The saturation field of the spin-½ Heisenberg dimer–plaquette chain

Each cell n ∈ ℤ has spins aₙ, bₙ, cₙ and dₙ of length ½ (ħ = 1), and

H = H₀ − h Sᶻ_total, with H₀ = Σₙ [−aₙ·bₙ − aₙ·cₙ − bₙ·dₙ − cₙ·dₙ + 1.5 bₙ·cₙ + 0.75 dₙ·aₙ₊₁].

Bracket h_sat, the least h at which the polarized state is a ground state.

Bounds and percentage ranges are rounded outwards (lower ends down, upper ends up). Excesses come from the printed numbers.

The polarized state has ⟨H₀⟩ = −4 × 1/4 + 1.5 × 1/4 + 0.75 × 1/4 = −0.4375 per cell. A magnon (one spin lowered by a step) of momentum k costs an eigenvalue of h + T, where the Hermitian matrix T has

T_aa = 0.625, T_bb = 0.25, T_cc = 0.25, T_dd = 0.625, T_ab = −0.5, T_ac = −0.5, T_ad = 0.375 e^(−ik), T_bc = 0.75, T_bd = −0.5, T_cd = −0.5.

With u = cos k, det(h + T) = (h − 0.5)(h³ + 2.25h² + 0.5h + 0.375u − 0.375). The largest root in h is the same at every k (a flat band). Below it a magnon lowers the energy, so h_sat ≥ h₁ = 0.5.

For each spin let ν = ½ − Sᶻ and β = S⁺. Then, summing the quadratic form over sites, H = const + β†(h + T)β + V, with

V = Σₙ [−ν(aₙ)ν(bₙ) − ν(aₙ)ν(cₙ) − ν(bₙ)ν(dₙ) − ν(cₙ)ν(dₙ) + 1.5 ν(bₙ)ν(cₙ) + 0.75 ν(dₙ)ν(aₙ₊₁)].

Magnons attract through ν(aₙ)ν(bₙ), ν(aₙ)ν(cₙ), ν(bₙ)ν(dₙ) and ν(cₙ)ν(dₙ), so h₁ might not suffice.

N magnons that change H₀ by E prove h_sat ≥ −E/N. On Bloch sums of the magnon pairs a₁b₁, a₁c₁, b₁d₁ and c₁d₁ with momentum 0, H₀ changes by [[−0.125, 0.75, 0, 0], [0.75, −0.125, 0, 0], [0, 0, −0.125, 0.75], [0, 0, 0.75, −0.125]], with lowest level at most −0.8749, so h_sat ≥ 0.4374, not yet above h₁. Each row below limits the span from the first magnon to the last, in sites ordered a₁, b₁, c₁, d₁, a₂, …, which cramps the larger N.

N | greatest span | states | momentum | mean span | h_sat ≥ | above h₁?
2 | 48 | 192 | 0 | 2.1 | 0.53436 | yes
3 | 24 | 1104 | 0 | 4.0 | 0.58333 | yes
4 | 16 | 2240 | 0 | 6.1 | 0.57966 | yes
5 | 12 | 1980 | 0 | 8.0 | 0.59999 | yes
6 | 12 | 3168 | 0 | 9.8 | 0.59010 | yes

The five magnons favour b₁d₁b₂d₂b₃ (3.1%), b₁d₁b₂d₂c₃ (3.1%) and b₁d₁b₂a₃b₃ (3.1%), with the rest spread over other configurations. A matrix-product state of bond dimension 2 has ⟨H₀⟩ ≤ −1.687499 and ⟨Sᶻ⟩ ≥ −0.000001 per cell, which gives h_sat ≥ (−0.4375 + 1.687499)/(2 + 0.000001) ≥ 0.62499.

From above, H is the sum of the translates of

K = −a₁·b₁ − a₁·c₁ − b₁·d₁ − c₁·d₁ + (3/2) b₁·c₁ + (3/4) d₁·a₂ − h[(1/2) (aᶻ₁ + aᶻ₂) + bᶻ₁ + cᶻ₁ + dᶻ₁],

whose polarized state lies below all its states with 1, 2, 3 and 4 magnons beyond h ≈ 0.969, 0.739, 0.567 and 0.167 respectively (no larger number needs more than the highest of these), so h_sat ≤ 0.969. Adding to K the best terms that cancel between translates gives 0.62501.

So 0.62499 ≤ h_sat ≤ 0.62501, which exceeds h₁ by 24.9 to 25.1%. The lower bound comes from the matrix-product state, and the upper from K with the best terms added, by separate certificates that are not printed.

With coupling g on dₙ·aₙ₊₁, and 2, 3 and 4 magnons kept within spans of only 32, 16 and 10 sites, which can understate or hide their binding:

g | h₁ | reached at | from 2 to 4 magnons | best upper bound on d₁…a₄
0.375 | 0.5 | every k | not needed | 0.5001
1.125 | (−7 + √337)/16 ≈ 0.7098 | k = π | 0.7597 (N = 3) | 0.8126
1.5 | 1 | k = π | not needed | 1.0001
2.25 | (1 + √145)/8 ≈ 1.6302 | k = π | not needed | 1.6302
3 | (1 + √13)/2 ≈ 2.3028 | k = π | not needed | 2.3028